Stretching zero-point energy of AlNC

Consider the 2 bonds of AlNC, leaving out all other motion: 1 is Al–N (1.865 Å, a = 1.66 Å⁻¹); 2 is C–N (1.176 Å, a = 2.17 Å⁻¹). With Δrᵢ a bond's extension and aᵢ its Morse parameter, let xᵢ = aᵢΔrᵢ ∈ ℝ, pᵢ = −i∂/∂xᵢ and yᵢ = 1 − exp(−xᵢ). Wilson's kinetic matrix and B3LYP/def2-TZVPP force constants, rounded and without couplings under 0.4%, give symmetric matrices g and f. In cm⁻¹, H = p·gp + y·fy, with

p·gp = 5.04p₁² + 12.3p₂² − 8.7p₁p₂,
y·fy = 21400y₁² + 89700y₂² + 2000y₁y₂.

Bound its lowest eigenvalue E. All claims are about this model, not about experiment.

Bounds, including any figure marked "at least" or "at most", are rounded outwards (lower ones down, upper ones up); within lower bounds, ε and d·η/2 are rounded up, and the bonds' energies down, while the full N is shrunk slightly. The percentages below come from the printed numbers.

Uncoupled, each bond would be a Morse oscillator with energy √(gᵢᵢfᵢᵢ) − gᵢᵢ/4, in all 327.154 + 1047.311 = 1374.465. Since |2gᵢⱼpᵢpⱼ| ≤ ε(gᵢᵢpᵢ² + gⱼⱼpⱼ²) for ε = |gᵢⱼ|/√(gᵢᵢgⱼⱼ), and likewise for f, paying for the cross terms leaves the shares (0.447, 0.447) of the gᵢᵢ and (0.977, 0.977) of the fᵢᵢ. So E ≥ 216.46 + 692.76 = 909.22, and with one quantum in bond 1 the next level is at least 1338.78.

Completing a square with any vector field F(x) gives p·gp ≥ div F − F·g⁻¹F. Take F = N(y − η) for a matrix N with diagonal d, so that div F = Σdᵢ(1 − yᵢ), and put η = f⁻¹d/2. What remains is a quadratic form, and

E ≥ tr N − d·η/2 whenever f − Nᵀg⁻¹N ⪰ 0.

For N = diag(161.9, 819.7) that matrix has the pivots 13900, 16.3, and E ≥ 981.6 − 2.15. The choice N = √(gf) makes the matrix vanish. Its trace is half the sum of the harmonic frequencies 541.0, 2125.4, which before their rounding is at least 1333.185. It has d = (293.26, 1039.93) and η = (0.00658, 0.00572), whose unrounded values give d·η/2 ≤ 3.942. A rounded version that passes the test exactly is N = [293.25, −288.9; −60.6, 1039.92], which gives 1329.22.

From above, take the product of exp(−bᵢ(1 − mᵢ)xᵢ + bᵢyᵢ), with b = (65.16, 85.4) and means ⟨y⟩ = m = (0.0074, 0.00577). Its energy is 685.17 (kinetic) + 685.14 (variances) + 4.24 (m·fm). Ritz's method multiplies it by polynomials in y. Each distance below is to the best opposite bound, 1329.243 or 1329.330, relative to the anharmonic correction 3.942.

method | bound | distance | time
N diagonal | ≥ 979.45 | 8880% | 30 ms
N full (4 entries) | ≥ 1329.243 | 2.2% | 2 ms
degree 0 (1 function) | ≤ 1374.6 | 1150% | 10 ms
degree 2 (6 functions) | ≤ 1331.5 | 57% | 10 ms
degree 4 (15 functions) | ≤ 1329.46 | 5.5% | 10 ms
degree 6 (28 functions) | ≤ 1329.338 | 2.4% | 10 ms
degree 8 (45 functions) | ≤ 1329.330 | 2.2% | 20 ms

Temple's inequality, with the variance 4.468 at degree 8 and the next level's bound 1338.78, gives E ≥ 1328.85. That is no better than the full N. So 1329.243 ≤ E ≤ 1329.330 for AlNC, and the uncoupled value is too high by at least 45.

Relative to the diagonal, bonds 1 and 2 are coupled by −0.552 in g and 0.023 in f, and their y's have correlation −0.265 in the Ritz state. Ignoring it costs at most 350 from below (N diagonal) and at most 46 from above (a product).

Gaps and ratios use the printed bounds unless stated. Intermediate decimals and uncertified values are each rounded from full precision. The final lower bound is that of the full N, kept to eight decimals. The rounded N that is printed proves less.